The transverse-field Ising model on a ring of 8 with one edge capped, at Γ = 1

With Pauli matrices on 9 sites, H = C − Γ Σ Xᵢ and C = Σ J ZᵢZⱼ over 10 bonds:
J = 1 on 3–4, 4–5, 5–6, 6–7, 7–8
J = −1 on 1–2, 1–8, 1–9, 2–3, 2–9
Bound the lowest energy E₀.

Bounds are rounded outwards (lower ones down, upper ones up), and the values g(b) are rounded down before they are summed. Errors come from the printed bounds.

C is least, −8, in 14 configurations, such as {4,6} down, which frustrates 7–8. So −8 − 9×1 = −17 ≤ E₀ ≤ −9, the energy with every X = 1. Give each site half of its bonds' energy, of size at most ½Σ|J|. Xᵢ anticommutes with that, so E₀ ≥ −7×√(1² + 1²) − 2×√(1² + 1.5²) ≥ −13.506.

No off-diagonal element is positive, so E₀ ≥ min Hψ/ψ over configurations, for any ψ > 0 (Barta). Take ψ = r^(C/2) with r = 0.644. If flipping site i raises C by 2bᵢ, then Hψ/ψ = Σ g(bᵢ) with g(b) = −b/2 − 0.644ᵇ, which is at least −1.768 at b = 3, −1.415 at 2, −1.144 at 1, −1 at 0, −1.053 at −1, −1.412 at −2, −2.245 at −3. The worst configuration at each value of C:
C | configurations | down spins of the worst | Hψ/ψ
−8 | 14 | {4,6} | 2g(3) + 5g(2) + 2g(0) ≥ −12.611
−6 | 4 | {2,3,5,7} | 6g(2) + g(1) + g(0) + g(−1) ≥ −11.687
−4 | 84 | {4} | 2g(3) + 3g(2) + 2g(0) + 2g(−2) ≥ −12.605
−2 | 84 | {1,4,6} | 4g(2) + g(1) + 2g(0) + g(−2) + g(−3) ≥ −12.461
0 | 112 | {} | 2g(3) + g(2) + 2g(0) + 4g(−2) ≥ −12.599
2 | 140 | {1,4} | 2g(2) + g(1) + 2g(0) + 3g(−2) + g(−3) ≥ −12.455
4 | 44 | {3…8} | g(2) + 2g(1) + 6g(−2) ≥ −12.175
6 | 28 | {1} | g(1) + 2g(0) + 5g(−2) + g(−3) ≥ −12.449
8 | 2 | {1,2} | 2g(−1) + 7g(−2) ≥ −11.99
So Barta's bound is E₀ ≥ −12.611.

The eigenvector certifies −11.92498 ≤ E₀ ≤ −11.92497. It has mean X ≈ 0.68, and weight ≈ 0.56 on the 14 minima of C. Optimized Barta and Rayleigh bounds, with sizes counted after symmetry, and errors from that upper end relative to the 2.92497 that it gains below −9:
  log ψ ∝ C (1 parameter): −12.605 (23%) and −11.790 (4.6%)
  a weight per bond (6 parameters): −12.544 (21%) and −11.800 (4.3%)
  + ZᵢZⱼ at distance 2 (11 parameters): −12.148 (7.6%) and −11.906 (0.65%)
  + all ZᵢZⱼ (20 parameters): −12.074 (5.1%) and −11.9158 (0.31%)
  + any function of each bᵢ (21 parameters): −12.018 (3.2%) and −11.9210 (0.14%)
Minimizing ⟨H⟩ subject only to ⟨O†O⟩ ≥ 0 needs no enumeration. It gives −12.290 (12%; 65 moments) with O spanned by 1 and single Paulis, −12.290 (12%; 119 moments) with bond ZZ too and −12.012 (3.0%; 625 moments, 0.2 s) with all bond strings.

The two simple lower bounds at other fields, each retuned, with wC shared out among the sites and the rest bounded by C's minimum:
Γ | w | anticommutation ≥ | r | Barta ≥ | E₀ ≤
0.25 | 0.3 | −9.37 | 0.39 | −8.72 | −8.58
3 | 1 | −28.85 | 0.849 | −28.49 | −27.88
10 | 1 | −90.58 | 0.951 | −90.48 | −90.25